# Finding the square that refutes an approximate density matrix: 6 electrons in 4 orbitals of diaminocarbene

Diaminocarbene (CH₄N₂, SMILES N[C]N, with its heavy atoms numbered from the left). Bond lengths in Å: N1–C, C–N3 1.33. We keep 6 electrons in 4 delocalized RHF/cc-pVDZ orbitals, named by their main parts, and freeze the other 18. Filled in the mean field: 1 = π(N1–C) + π(C–N3), 2 = sp(C), 3 = π(N1–C) − π(C–N3). Empty: 4 = π*(N1–C–N3).

H = Σ h_pq E_pq + ½ Σ (pq|rs) (E_pq E_rs − δ_qr E_ps), where E_pq = a†_p↑ a_q↑ + a†_p↓ a_q↓. It is defined by these rounded integrals, in millihartree, with h_pq = h_qp and (pq|rs) = (qp|rs) = (rs|pq). Any others are zero.
h11 = −2273, h22 = −2290, h33 = −2087, h44 = −2070, h14 = 147
(11|11) = 417, (11|22) = 344, (11|33) = 418, (11|44) = 416, (22|22) = 628, (22|33) = 297, (22|44) = 499, (33|33) = 441, (33|44) = 376, (44|44) = 541
(12|12) = 12, (13|13) = 171, (14|14) = 78, (23|23) = 2, (24|24) = 61, (34|34) = 63
(11|14) = 13, (22|14) = −97, (33|14) = 53, (44|14) = −75
(12|24) = −26, (13|34) = 97

Proved bounds are rounded outwards. Means, estimates and other approximate numbers below are rounded one at a time, so a list of them can miss its exact total in the last digit, and one that shows as zero may just be small.

Several common approximations to the lowest energy E of 6 electrons aren't the energy of any state, so they can fall below E. When one does, its one- and two-electron density matrices must give a negative mean to some operator that is really nonnegative. The aim is to find a simple one, a square |A|² = A†A, since the same squares are what a rigorous lower bound would need.

## A trial state

H is small enough to diagonalize numerically, so we use the ground state and its energy to choose a short trial state, allowing up to six configurations and 20 determinants in all. For an upper bound, mix these configurations, where |2220⟩ means a†_1↑ a†_1↓ a†_2↑ a†_2↓ a†_3↑ a†_3↓ acting on the vacuum, and so on:
φ1 = |2220⟩
φ2 = |0222⟩
φ3 = |2022⟩
φ4 = |2202⟩
The determinant |2220⟩ has the energy −2·2273 − 2·2290 − 2·2087 + 417 + 628 + 441 + 4·344 + 4·418 + 4·297 − 2·12 − 2·171 − 2·2 = −7948. By the Slater–Condon rules, the lower triangle of ⟨φi|H + 7948|φj⟩ is
φ1: 0
φ2: 78, 1100
φ3: 61, 12, 703
φ4: 63, 171, 2, 1002
Take ψ = 50 φ1 − 3 φ2 − 4 φ3 − 3 φ4. Then ⟨ψ|H + 7948|ψ⟩ = −33120 and ⟨ψ|ψ⟩ = 2534, so E ≤ −7948 − 33120/2534 ≤ −7961.0.

## Three approximations

For each excited configuration φk, let v be its matrix element with φ1, d its diagonal element in the matrix above, and s = ⟨φk|φk⟩. Second-order (Epstein–Nesbet) perturbation theory gives it the amplitude −v/d and lowers the energy by v²/d. Treating the excitations as independent solves each 2 × 2 problem with φ1 exactly, which lowers the energy by √((d/2s)² + v²/s) − d/2s. The coupled electron pair approximation CEPA(0) keeps the couplings between the excitations, and solves Σ_l K_kl t_l = −v_k, with K the excited configurations' block of the matrix above. Each excitation then lowers the energy by −v t. We confine all three methods to these configurations, which we picked from the single and double excitations of φ1 in the ground state.

| configuration | v | d | s | second order | independent | CEPA(0) t | −v t |
| --- | --- | --- | --- | --- | --- | --- | --- |
| φ2 | 78 | 1100 | 1 | 5.5 | 5.5 | −0.062 | 4.8 |
| φ3 | 61 | 703 | 1 | 5.3 | 5.3 | −0.086 | 5.2 |
| φ4 | 63 | 1002 | 1 | 4.0 | 3.9 | −0.052 | 3.3 |

The energies are about −7962.8 from second-order perturbation theory, −7962.7 from independent excitations and −7961.3 from CEPA(0). Diagonalizing gives E ≈ −7961.5 (computed, not proved), so two of them are too low. Consider independent excitations.

## Its density matrices

For u = φ1 + t φk, and E₁ the energy of φ1, ⟨u|H − E₁|u⟩ is 2tv + t²d. Dividing by ⟨u|u⟩ and minimizing solves the 2 × 2 problem. So the method's energy is Σ w ⟨u|H|u⟩ for these unnormalized vectors u and weights w, with the amplitudes rounded:
u1 = φ1 − 0.071 φ2, with w = 1/1.005041
u2 = φ1 − 0.086 φ3, with w = 1/1.007396
u3 = φ1 − 0.063 φ4, with w = 1/1.003969
u4 = φ1, with w = −2
The last weight makes Σ w ⟨u|u⟩ = 1. With these rounded amplitudes, taking the means of all one- and two-electron operators by the same rule gives the energy −7962.7 and the occupations (1.990, 1.985, 1.992, 0.033), after rounding. Only φ1 has a negative weight. So a square can be negative only if it is smaller on the other vectors, taken together, than on φ1, for their lengths.

## The search

Let P_pp = a_p↓ a_p↑ and P_pq = a_q↓ a_p↑ + a_p↓ a_q↑ remove singlet pairs, let R_pq = (√2 a_q↑ a_p↑, a_q↓ a_p↑ + a_q↑ a_p↓, √2 a_q↓ a_p↓) remove a triplet pair, and let S_pq = ½ a_p† σ a_q, with σ the Pauli matrices. Write P12 for P_pq with p = 1 and q = 2, and so on, and sum a vector's square over its components. Squares of the P and R make up the D condition, those of their adjoints the Q condition, and those of the E and S the G condition. In each of the six types P, R, P†, R†, E and S, start from an operator A that annihilates φ1, and an operator B that takes φ1, or another configuration, to the same place as A takes an excited configuration. The mean of |A + cB|² is least at c = −⟨A†B⟩/⟨B†B⟩, where it is ⟨A†A⟩ − ⟨A†B⟩²/⟨B†B⟩. To find such pairs, compute these means for every A that annihilates φ1 and every B of its type that doesn't, apart from the E_pp and S_pp.

Of the twelve pairs with |⟨A†B⟩| > 0.02 and ⟨B†B⟩ > 0.1, the table has the eight with the largest ⟨A†B⟩²/⟨B†B⟩, taking at most two of each type.

| A | B | ⟨A†A⟩ | ⟨A†B⟩ | ⟨B†B⟩ | least mean |
| --- | --- | --- | --- | --- | --- |
| P44 | P11 | 0.0163 | −0.0706 | 0.9950 | 0.0113 |
| P44 | P22 | 0.0163 | −0.0854 | 0.9927 | 0.0090 |
| P11† | P44† | 0.0050 | −0.0706 | 0.9837 | −0.0001 |
| P22† | P44† | 0.0073 | −0.0854 | 0.9837 | −0.0001 |
| E14 | E41 | 0.0100 | −0.1413 | 1.9674 | −0.0001 |
| E24 | E42 | 0.0147 | −0.1707 | 1.9674 | −0.0001 |
| S14 | S41 | 0.0075 | 0.1060 | 1.4755 | −0.0001 |
| S24 | S42 | 0.0110 | 0.1281 | 1.4755 | −0.0001 |

An operator can take part in several excitations, and then it needs a partner for each. So in each type, take up to ten operators from the leading pairs, and try every set of two to four of them that has an A and a B and is connected by means above 0.02 in size. The best set is the one whose matrix of means ⟨X†Y⟩ has the lowest eigenvalue, after a penalty for each extra operator. Of the 20 sets tried, here is the best in each type, unless it has only two operators, with the lower triangle of its matrix of means.

For removing a singlet pair:
P44: 0.0163
P11: −0.0706, 0.9950
P22: −0.0854, 0.0000, 0.9927
P33: −0.0628, 0.0000, 0.0000, 0.9960
Before rounding, its lowest eigenvalue is about 0.0000.

For adding a singlet pair:
P11†: 0.0050
P22†: 0.0000, 0.0073
P33†: 0.0000, 0.0000, 0.0040
P44†: −0.0706, −0.0854, −0.0628, 0.9837
Before rounding, its lowest eigenvalue is about −0.0106.

## A negative square

Among the best sets of each type, the most negative eigenvalue is about −0.0106, and comes from adding a singlet pair. Rounding its eigenvector gives the square
|0.95 P11† + P22† + 0.91 P33† + 0.21 P44†|²
Its matrix elements ⟨u|·|u⟩ in u1, u2, u3 and u4 are about 0.02032, 0.01538, 0.02331 and 0.04410. With their weights these add up to about −0.02950, and exact arithmetic confirms that the sum is negative. In ψ, which is a real state, the same square has the mean 0.00033.

## Result

So it is proved that no state, pure or mixed, has these density matrices: they break the Q condition. The lowest eigenvalues of the whole D, Q and G matrices, in these operators, are about 0.0000, −0.0106 and −0.0001. Imposing all three conditions and minimizing gives a lower bound of about −7961.5 (computed, not proved), which rules out the approximate energy too, by 1.2.

# The same method for 8 electrons in 5 orbitals of the molecule [SH3]Cl with its S–H5 bond stretched to 1.70 Å

The molecule ClH₃S (SMILES [SH3]Cl), with its S–H5 bond stretched from 1.47 to 1.70 Å. Its heavy atoms lie in the xy plane. Bond lengths in Å: S–Cl 2.35. We keep 8 electrons in 5 localized RHF/cc-pVDZ orbitals, and freeze the other 28. Filled in the mean field: 1 = σ(S–H5), 2 = p(Cl), 3 = pz(Cl), 4 = p′(Cl). Empty: 5 = σ*(Cl–S–H5).

H = Σ h_pq E_pq + ½ Σ (pq|rs) (E_pq E_rs − δ_qr E_ps), where E_pq = a†_p↑ a_q↑ + a†_p↓ a_q↓. It is defined by these rounded integrals, in units of 10 millihartree, with h_pq = h_qp and (pq|rs) = (qp|rs) = (rs|pq). Any others are zero.
h11 = −213, h22 = −292, h33 = −294, h44 = −294, h55 = −195, h12 = 17, h14 = −1, h15 = −18, h24 = −1, h25 = −28, h45 = 3
(11|11) = 51, (11|22) = 20, (11|33) = 16, (11|44) = 16, (11|55) = 44, (22|22) = 46, (22|33) = 43, (22|44) = 43, (22|55) = 26, (33|33) = 51, (33|44) = 46, (33|55) = 23, (44|44) = 51, (44|55) = 23, (55|55) = 42
(12|12) = 2, (15|15) = 12, (23|23) = 3, (24|24) = 3, (25|25) = 6, (34|34) = 3, (35|35) = 1, (45|45) = 1
(11|12) = 3, (11|15) = −4, (11|25) = −8, (11|45) = 1, (22|12) = −3, (22|15) = 4, (22|25) = 8, (22|45) = −1, (33|12) = −2, (33|15) = 3, (33|25) = 9, (33|45) = −1, (44|12) = −2, (44|15) = 3, (44|25) = 9, (44|45) = −1, (55|12) = 1, (55|15) = −3, (55|25) = −5
(12|15) = −4, (12|25) = −1, (15|25) = 2, (23|35) = 1, (24|45) = 1, (25|45) = −1

Several common approximations to the lowest energy E of 8 electrons aren't the energy of any state, so they can fall below E.

## A trial state

H is small enough to diagonalize numerically, so we use the ground state and its energy to choose a short trial state, allowing up to six configurations and 20 determinants in all. For an upper bound, mix these configurations, where |↑↓222⟩ means a†_1↑ a†_2↓ a†_3↑ a†_3↓ a†_4↑ a†_4↓ a†_5↑ a†_5↓ acting on the vacuum, and so on:
φ1 = |22220⟩
φ2 = |02222⟩
φ3 = |20222⟩
φ4 = |↑↓222⟩ − |↓↑222⟩
φ5 = |2↑22↓⟩ − |2↓22↑⟩
φ6 = |↑222↓⟩ − |↓222↑⟩
The determinant |22220⟩ has the energy −2·213 − 2·292 − 2·294 − 2·294 + 51 + 46 + 51 + 51 + 4·20 + 4·16 + 4·16 + 4·43 + 4·43 + 4·46 − 2·2 − 2·3 − 2·3 − 2·3 = −1273. By the Slater–Condon rules, the lower triangle of ⟨φi|H + 1273|φj⟩ is
φ1: 0
φ2: 12, 95
φ3: 6, 2, 114
φ4: −4, 12, 24, 156
φ5: 4, 8, −22, 14, 90
φ6: −2, 0, 2, −18, −12, 114
Take ψ = 100 φ1 − 12 φ2 − 7 φ3 + 5 φ4 − 5 φ5 + 2 φ6. Then ⟨ψ|H + 1273|ψ⟩ = −24368 and ⟨ψ|ψ⟩ = 10301, so E ≤ −1273 − 24368/10301 ≤ −1275.36.

## Three approximations

| configuration | v | d | s | second order | independent | CEPA(0) t | −v t |
| --- | --- | --- | --- | --- | --- | --- | --- |
| φ2 | 12 | 95 | 1 | 1.516 | 1.492 | −0.12686 | 1.522 |
| φ3 | 6 | 114 | 1 | 0.316 | 0.315 | −0.0731 | 0.439 |
| φ4 | −4 | 156 | 2 | 0.103 | 0.102 | 0.0542 | 0.217 |
| φ5 | 4 | 90 | 2 | 0.178 | 0.177 | −0.0566 | 0.226 |
| φ6 | −2 | 114 | 2 | 0.035 | 0.035 | 0.0214 | 0.043 |

The energies are about −1275.15 from second-order perturbation theory, −1275.12 from independent excitations and −1275.45 from CEPA(0). Diagonalizing gives E ≈ −1275.40 (computed, not proved), so one of them is too low. Consider CEPA(0).

## Its density matrices

The linear equations make ⟨u|H − E₁|u⟩ stationary, for u = φ1 + Σ t φ and E₁ the energy of φ1, and its value is then Σ v t. So the method's energy is Σ w ⟨u|H|u⟩ for these unnormalized vectors u and weights w, with the amplitudes rounded:
u1 = φ1 − 0.127 φ2 − 0.073 φ3 + 0.054 φ4 − 0.057 φ5 + 0.021 φ6, with w = 1
u2 = φ1, with w = −0.03467
With these rounded amplitudes, taking the means of all one- and two-electron operators by the same rule gives the energy −1275.45 and the occupations (1.961, 1.977, 2.000, 2.000, 0.062), after rounding. Only φ1 has a negative weight. So a square can be negative only if it is smaller on u1 than on φ1, for their lengths.

## The search

Of the 42 pairs with |⟨A†B⟩| > 0.02 and ⟨B†B⟩ > 0.1, the table has the eight with the largest ⟨A†B⟩²/⟨B†B⟩, taking at most two of each type.

| A | B | ⟨A†A⟩ | ⟨A†B⟩ | ⟨B†B⟩ | least mean |
| --- | --- | --- | --- | --- | --- |
| P25 | P22 | 0.0520 | −0.1163 | 0.9823 | 0.0382 |
| P55 | P11 | 0.0273 | −0.1270 | 0.9772 | 0.0108 |
| R15 | R12 | 0.06896 | −0.32384 | 5.81412 | 0.0509 |
| R35 | R23 | 0.1859 | 0.3238 | 5.9310 | 0.1682 |
| P11† | P55† | 0.0161 | −0.1270 | 0.9653 | −0.0006 |
| P25† | P55† | 0.0130 | 0.1140 | 0.9653 | −0.0005 |
| E15 | E51 | 0.0399 | −0.2540 | 1.9389 | 0.0066 |
| S15 | S51 | 0.0286 | 0.1905 | 1.4529 | 0.0036 |

Of the 110 sets tried, here is the best in each type, unless it has only two operators, with the lower triangle of its matrix of means.

For removing a singlet pair:
P55: 0.0273
P11: −0.1270, 0.9772
P22: −0.0730, 0.0093, 0.9823
P12: −0.1080, −0.0055, −0.0113, 1.9497
Before rounding, its lowest eigenvalue is about −0.0006.

For removing a triplet pair:
R15: 0.0690
R25: −0.0576, 0.1169
R12: −0.3238, −0.1285, 5.8141
Before rounding, its lowest eigenvalue is about 0.0104.

For adding a singlet pair:
P11†: 0.0161
P12†: 0.0137, 0.0117
P25†: −0.0145, −0.0123, 0.0130
P55†: −0.1270, −0.1080, 0.1140, 0.9653
Before rounding, its lowest eigenvalue is about −0.0014.

For moving an electron:
E15: 0.0399
E25: 0.0168, 0.0295
E51: −0.2540, −0.1080, 1.9389
E52: −0.1080, −0.1460, −0.0024, 1.9445
Before rounding, its lowest eigenvalue is about −0.0015.

For moving an electron with a spin matrix:
S15: 0.0286
S25: 0.0162, 0.0124
S51: 0.1905, 0.0810, 1.4529
S52: 0.0810, 0.1095, 0.0018, 1.4487
Before rounding, its lowest eigenvalue is about −0.0012.

## A negative square

Among the best sets of each type, the most negative eigenvalue is about −0.0015, and comes from moving an electron. Rounding its eigenvector gives the square
|E15 + 0.39 E25 + 0.15 E51 + 0.08 E52|²
Its matrix elements ⟨u|·|u⟩ in u1 and u2 are about 0.00024 and 0.05780. With their weights these add up to about −0.00176, and exact arithmetic confirms that the sum is negative. In ψ, which is a real state, the same square has the mean 0.00039.

## Result

So it is proved that no state, pure or mixed, has these density matrices: they break the G condition. The lowest eigenvalues of the whole D, Q and G matrices, in these operators, are about −0.0008, −0.0016 and −0.0020. Imposing all three conditions and minimizing gives a lower bound of about −1275.40 (computed, not proved), which rules out the approximate energy too, by 0.05.

# The same method for 8 electrons in 5 orbitals of the molecule [SH3]Cl with its S–H5 bond stretched to 2.30 Å

The molecule ClH₃S (SMILES [SH3]Cl), with its S–H5 bond stretched from 1.47 to 2.30 Å. Its heavy atoms lie in the xy plane. Bond lengths in Å: S–Cl 2.35. We keep 8 electrons in 5 localized RHF/cc-pVDZ orbitals, and freeze the other 28. Filled in the mean field: 1 = σ(S–H5), 2 = σ(S–Cl), 3 = pz(Cl), 4 = p(Cl). Empty: 5 = σ*(Cl–S–H5).

H = Σ h_pq E_pq + ½ Σ (pq|rs) (E_pq E_rs − δ_qr E_ps), where E_pq = a†_p↑ a_q↑ + a†_p↓ a_q↓. It is defined by these rounded integrals, in units of 10 millihartree, with h_pq = h_qp and (pq|rs) = (qp|rs) = (rs|pq). Any others are zero.
h11 = −188, h22 = −296, h33 = −295, h44 = −295, h55 = −204, h12 = 28, h15 = −24, h24 = −1, h25 = −42
(11|11) = 41, (11|22) = 22, (11|33) = 16, (11|44) = 16, (11|55) = 36, (22|22) = 46, (22|33) = 41, (22|44) = 41, (22|55) = 30, (33|33) = 52, (33|44) = 46, (33|55) = 24, (44|44) = 52, (44|55) = 24, (55|55) = 36
(12|12) = 4, (15|15) = 12, (23|23) = 3, (24|24) = 3, (25|25) = 9, (34|34) = 3, (35|35) = 1, (45|45) = 1
(11|12) = 2, (11|15) = −4, (11|25) = −8, (22|12) = −5, (22|15) = 5, (22|25) = 9, (33|12) = −3, (33|15) = 4, (33|25) = 12, (44|12) = −3, (44|15) = 4, (44|25) = 12, (55|15) = −1, (55|25) = −3
(12|15) = −6, (12|25) = −1, (15|25) = 2, (23|35) = 1, (24|45) = 1

Several common approximations to the lowest energy E of 8 electrons aren't the energy of any state, so they can fall below E.

## A trial state

H is small enough to diagonalize numerically, so we use the ground state and its energy to choose a short trial state, allowing up to six configurations and 20 determinants in all. For an upper bound, mix these configurations, where |↑↓222⟩ means a†_1↑ a†_2↓ a†_3↑ a†_3↓ a†_4↑ a†_4↓ a†_5↑ a†_5↓ acting on the vacuum, and so on:
φ1 = |22220⟩
φ2 = |02222⟩
φ3 = |↑↓222⟩ − |↓↑222⟩
φ4 = |20222⟩
φ5 = |↑222↓⟩ − |↓222↑⟩
φ6 = |2↑22↓⟩ − |2↓22↑⟩
The determinant |22220⟩ has the energy −2·188 − 2·296 − 2·295 − 2·295 + 41 + 46 + 52 + 52 + 4·22 + 4·16 + 4·16 + 4·41 + 4·41 + 4·46 − 2·4 − 2·3 − 2·3 − 2·3 = −1255. By the Slater–Condon rules, the lower triangle of ⟨φi|H + 1255|φj⟩ is
φ1: 0
φ2: 12, 45
φ3: −4, 18, 96
φ4: 9, 4, 32, 86
φ5: −2, 4, −28, 2, 64
φ6: 6, 12, 12, −18, −18, 82
Take ψ = 50 φ1 − 14 φ2 + 8 φ3 − 8 φ4 + 4 φ5 − 3 φ6. Then ⟨ψ|H + 1255|ψ⟩ = −17170 and ⟨ψ|ψ⟩ = 2938, so E ≤ −1255 − 17170/2938 ≤ −1260.84.

## Three approximations

| configuration | v | d | s | second order | independent | CEPA(0) t | −v t |
| --- | --- | --- | --- | --- | --- | --- | --- |
| φ2 | 12 | 45 | 1 | 3.20 | 3.00 | −0.328 | 3.94 |
| φ3 | −4 | 96 | 2 | 0.17 | 0.17 | 0.212 | 0.85 |
| φ4 | 9 | 86 | 1 | 0.94 | 0.93 | −0.185 | 1.67 |
| φ5 | −2 | 64 | 2 | 0.06 | 0.06 | 0.131 | 0.26 |
| φ6 | 6 | 82 | 2 | 0.44 | 0.43 | −0.068 | 0.41 |

The energies are about −1259.81 from second-order perturbation theory, −1259.59 from independent excitations and −1262.13 from CEPA(0). Diagonalizing gives E ≈ −1260.87 (computed, not proved), so one of them is too low. Consider CEPA(0).

## Its density matrices

The linear equations make ⟨u|H − E₁|u⟩ stationary, for u = φ1 + Σ t φ and E₁ the energy of φ1, and its value is then Σ v t. So the method's energy is Σ w ⟨u|H|u⟩ for these unnormalized vectors u and weights w, with the amplitudes rounded:
u1 = φ1 − 0.328 φ2 + 0.212 φ3 − 0.185 φ4 + 0.131 φ5 − 0.068 φ6, with w = 1
u2 = φ1, with w = −0.275267
With these rounded amplitudes, taking the means of all one- and two-electron operators by the same rule gives the energy −1262.13 and the occupations (1.661, 1.832, 2.000, 2.000, 0.507), after rounding. Only φ1 has a negative weight. So a square can be negative only if it is smaller on u1 than on φ1, for their lengths.

## The search

Of the 48 pairs with |⟨A†B⟩| > 0.02 and ⟨B†B⟩ > 0.1, the table has the eight with the largest ⟨A†B⟩²/⟨B†B⟩, taking at most two of each type.

| A | B | ⟨A†A⟩ | ⟨A†B⟩ | ⟨B†B⟩ | least mean |
| --- | --- | --- | --- | --- | --- |
| P15 | P11 | 0.2362 | 0.2908 | 0.7682 | 0.1261 |
| P55 | P11 | 0.2317 | −0.3280 | 0.7682 | 0.0917 |
| P11† | P55† | 0.1076 | −0.3280 | 0.7247 | −0.0409 |
| P12† | P55† | 0.1798 | −0.4240 | 0.7247 | −0.0683 |
| E15 | E51 | 0.37370 | −0.65600 | 1.52736 | 0.0919 |
| E15 | E52 | 0.3737 | −0.4240 | 1.5023 | 0.2540 |
| S15 | S51 | 0.2288 | 0.4920 | 1.0940 | 0.0075 |
| S25 | S51 | 0.11875 | 0.31800 | 1.09404 | 0.0263 |

Of the 142 sets tried, here is the best in each type, unless it has only two operators, with the lower triangle of its matrix of means.

For removing a singlet pair:
P55: 0.2317
P11: −0.3280, 0.7682
P22: −0.1850, 0.0607, 0.8666
P12: −0.4240, −0.0606, −0.1213, 1.6728
Before rounding, its lowest eigenvalue is about −0.0556.

For removing a triplet pair:
R15: 0.5028
R25: −0.5991, 1.0181
R12: −0.4992, −0.6147, 4.4791
Before rounding, its lowest eigenvalue is about −0.0195.

For adding a singlet pair:
P11†: 0.1076
P12†: 0.1391, 0.1798
P55†: −0.3280, −0.4240, 0.7247
Before rounding, its lowest eigenvalue is about −0.0729.

For moving an electron:
E15: 0.3737
E25: 0.1819, 0.1768
E51: −0.6560, −0.4240, 1.5274
E52: −0.4240, −0.3700, −0.0178, 1.5023
Before rounding, its lowest eigenvalue is about −0.1031.

For moving an electron with a spin matrix:
S15: 0.2288
S25: 0.1631, 0.1188
S51: 0.4920, 0.3180, 1.0940
S52: 0.3180, 0.2775, 0.0134, 1.1128
Before rounding, its lowest eigenvalue is about −0.0866.

## A negative square

Among the best sets of each type, the most negative eigenvalue is about −0.1031, and comes from moving an electron. Rounding its eigenvector gives the square
|0.92 E15 + E25 + 0.64 E51 + 0.48 E52|²
Its matrix elements ⟨u|·|u⟩ in u1 and u2 are about 0.09602 and 1.28000. With their weights these add up to about −0.25632, and exact arithmetic confirms that the sum is negative. In ψ, which is a real state, the same square has the mean 0.14737.

## Result

So it is proved that no state, pure or mixed, has these density matrices: they break the G condition. The lowest eigenvalues of the whole D, Q and G matrices, in these operators, are about −0.0671, −0.0918 and −0.1338. Imposing all three conditions and minimizing gives a lower bound of about −1260.87 (computed, not proved), which rules out the approximate energy too, by 1.26.